Temple's inequality for a quadratic-plus-sextic potential on the half-line

(a) A particle on the half-line x > 0, with ψ(0) = 0, has H = −d²/dx² + V with V = x⁶ + x²/4 (ħ²/2m = 1). E₀ is its lowest energy. Enclose E₀ from the mean and variance of H in simple states, with a proved bound on the next level.
(b) As in (a), with V = x⁶ + 4x².

Bounds are rounded outwards (lower ones down, upper ones up), and energy variances are rounded up. Gaps and percentages come from the rounded numbers as printed.

(a) Writing ψ = xf(x) makes f a radial function in 3 dimensions, with ∇²f = f″ + 2f′/x and weight x².

Let E₁ be the next level. The harmonic potential V₀ = 25x²/4 has levels eₙ = (5/2)(4n + 3). Since
  V − V₀ + 23/4 = x⁶ − 6x² + 23/4 = x²(x² − 3/2)² + 3(x² − 11/8)² + 5/64 ≥ 0
min–max gives E₁ ≥ 35/2 − 23/4 = 47/4.

If E₁ ≥ ρ, then (H − E₀)(H − ρ) ≥ 0, so a state of mean energy η < ρ and variance σ² gives Temple's bounds η − σ²/(ρ − η) ≤ E₀ ≤ η. Take ρ = 47/4.

For f = φ = e^(−5x²/4), (H − 15/2)f = (x⁶ − 6x²)φ. Averaging over the normalized φ², ⟨xⁿ⁺²⟩/⟨xⁿ⟩ = (n + 3)/5, so ⟨x²⟩ = 3/5, ⟨x⁴⟩ = 3/5, ⟨x⁶⟩ = 21/25, ⟨x⁸⟩ = 189/125 and ⟨x¹²⟩ = 27027/3125. Then
  (f, (H − 15/2)f) = ⟨x⁶ − 6x²⟩ = 21/25 − 18/5 = −69/25
  ‖(H − 15/2)f‖² = ⟨x¹² − 12x⁸ + 36x⁴⟩ = 27027/3125 − 2268/125 + 108/5 = 37827/3125
so η = 15/2 − 69/25 = 237/50 and σ² = 37827/3125 − (69/25)² < 4.49. Thus E₀ ≥ 237/50 − 4.49/(47/4 − 237/50) > 4.09.

So 4.09 ≤ E₀ ≤ 4.74, a gap of 14% of the zero-point energy. Numerically (uncertified) E₀ ≈ 4.517. On the same scale the lower bound misses it by 9.5%, and the upper by 4.9%. With the numerical E₁ ≈ 15.20 for ρ, this state would give about 4.311 (uncertified).

(b) The harmonic potential V₀ = 9x² has levels eₙ = 3(4n + 3). Since
  V − V₀ + 22/5 = x⁶ − 5x² + 22/5 = x²(x² − 3/2)² + 3(x² − 29/24)² + 19/960 ≥ 0
min–max gives E₁ ≥ 21 − 22/5 = 83/5.

Take ρ = 83/5.

For f = φ = e^(−3x²/2), (H − 9)f = (x⁶ − 5x²)φ. Averaging over the normalized φ², ⟨xⁿ⁺²⟩/⟨xⁿ⟩ = (n + 3)/6, so ⟨x²⟩ = 1/2, ⟨x⁴⟩ = 5/12, ⟨x⁶⟩ = 35/72, ⟨x⁸⟩ = 35/48 and ⟨x¹²⟩ = 5005/1728. Then
  (f, (H − 9)f) = ⟨x⁶ − 5x²⟩ = 35/72 − 5/2 = −145/72
  ‖(H − 9)f‖² = ⟨x¹² − 10x⁸ + 25x⁴⟩ = 5005/1728 − 175/24 + 125/12 = 10405/1728
so η = 9 − 145/72 = 503/72 and σ² = 10405/1728 − (145/72)² = 5095/2592. Thus E₀ ≥ 503/72 − (5095/2592)/(83/5 − 503/72) > 6.781.

So 6.781 ≤ E₀ ≤ 6.987, a gap of 3.0% of the zero-point energy. Numerically (uncertified) E₀ ≈ 6.8782. On the same scale the lower bound misses it by 1.4%, and the upper by 1.6%. With the numerical E₁ ≈ 19.04 for ρ, this state would give about 6.8230 (uncertified).